The magnetization curve of a spin-½ Heisenberg strip with three sites, one heptagon and one octagon per cell

Each cell n ∈ ℤ has spins aₙ, bₙ and cₙ of length ½ (ħ = 1), and

H = H₀ − h Sᶻ_total, with H₀ = Σₙ [aₙ·bₙ + 0.75 (aₙ·bₙ₊₁ + bₙ·cₙ + cₙ·aₙ₊₂)].

Bound M, the ground state's Sᶻ per cell, for h ≥ 0.

Bounds on energies, M and h are rounded outwards (lower ones down, upper ones up). Widths come from the printed bounds.

Let e(h) be the ground-state energy per cell. At h = 1.4, the translates of

K = 0.3 a₂·b₂ + 0.7 a₃·b₃ + 0.75 a₂·b₃ + 0.75 b₃·c₃ + 0.75 c₁·a₃ − 0.5 aᶻ₂ − 0.9 aᶻ₃ − 0.2 bᶻ₂ − 1.2 bᶻ₃ − 0.8 cᶻ₁ − 0.6 cᶻ₃

add up to H. The cluster also holds c₂, which this operator leaves free but the sectors count. The lowest sectors of K begin at −1.640 for total Sᶻ = −½ (35 states), −1.847 for ½ (35), −1.8512 for 3/2 (21) and −1.8512 for 5/2 (7). So e(1.4) ≥ −1.852.

Below, L ≤ e comes in the same way from clusters of up to ten spins, with the best added operator that cancels between translates. These are separate certificates, which are not printed, and L(1.4) = −1.712 improves on the bound from K. A matrix-product state with ⟨H₀⟩ ≤ ε and magnetization m (both rounded safely) gives e ≤ U = ε − hm, rounded up. Reversing all spins shows that M ≥ 0 for h > 0. A ground state at h is a trial state at h′, so (h′ − h)M ≤ U(h) − L(h′), and the best h′ on each side gives the last column. A cluster certificate proves M = 1.5 for h > 2.197.

h | ε | m | U | L | proved M
0 | −1.1746 | 0 | −1.1746 | −1.246 | within ±0.23
0.2 | −1.161 | 0.0784 | −1.1766 | −1.252 | 0 to 0.34
0.4 | −1.1269 | 0.1955 | −1.2051 | −1.271 | 0 to 0.43
0.6 | −1.0677 | 0.3122 | −1.255 | −1.309 | 0.01 to 0.54
0.8 | −0.9363 | 0.5 | −1.3363 | −1.376 | 0.16 to 0.60
1 | −0.9363 | 0.5 | −1.4363 | −1.469 | 0.31 to 0.69
1.2 | −0.7613 | 0.6533 | −1.5452 | −1.575 | 0.42 to 0.82
1.4 | −0.6383 | 0.75 | −1.6883 | −1.712 | 0.56 to 0.90
1.6 | −0.4944 | 0.8473 | −1.85 | −1.87 | 0.69 to 0.98
1.8 | −0.2302 | 1 | −2.0302 | −2.045 | 0.80 to 1.08
2 | −0.0163 | 1.1103 | −2.2369 | −2.2454 | 0.95 to 1.26
2.2 | 0.8125 | 1.5 | −2.4875 | −2.4875 | 1.5

The trial states stay at m ≈ 1/2 (1/3 of saturation) from h = 0.8 to 1, but with U − L up to 0.0397 there, M is held only loosely. The trial state at h = 0.8 has, averaged over n, ⟨aᶻₙ⟩ = −0.102, ⟨bᶻₙ⟩ = 0.242, ⟨cᶻₙ⟩ = 0.360, ⟨aₙ·bₙ⟩ = −0.492, ⟨aₙ·bₙ₊₁⟩ = −0.214, ⟨bₙ·cₙ⟩ = −0.007 and ⟨cₙ·aₙ₊₂⟩ = −0.371.

At h = 1, the rows 0.6 and 1.4 give (−1.309 + 1.4363)/0.4 ≤ M ≤ (−1.4363 + 1.712)/0.4. That interval depends on the cluster (a run of sites in the order a₁, b₁, c₁, a₂, …) as follows.

best of up to three clusters of each length, by the sum of both L | L(0.6) | L(1.4) | M(1) | width, as a part of saturation | time
c₁…b₃ | −1.729 | −1.83 | 0 to 0.99 | 66% | 0.1 s
a₁…a₃ | −1.464 | −1.771 | 0 to 0.84 | 56% | 0.2 s
a₁…b₃ | −1.4 | −1.748 | 0.09 to 0.78 | 46% | 0.5 s
c₁…b₄ | −1.335 | −1.729 | 0.25 to 0.74 | 33% | 1 s
first table (up to 10 spins) | −1.309 | −1.712 | 0.31 to 0.69 | 25% | 9 s

The rounded table can't prove an exactly flat plateau, but it limits how wide one can be. A state of magnetization M has ⟨H₀⟩ ≥ L + hM for every row of the first table. To be a ground state it must lie at or below every trial energy, which is possible only between the fields listed here for chosen values of M.

M | ⟨H₀⟩ ≥ | lowest h | highest h
0 | −1.246 | 0 | (−1.0677 + 1.246)/0.3122 ≤ 0.58
1/2 | −0.969 | (−0.969 + 1.0677)/(0.5 − 0.3122) ≥ 0.52 | (−0.6383 + 0.969)/(0.75 − 0.5) ≤ 1.33
1 | −0.245 | (−0.245 + 0.4944)/(1 − 0.8473) ≥ 1.63 | (−0.0163 + 0.245)/(1.1103 − 1) ≤ 2.08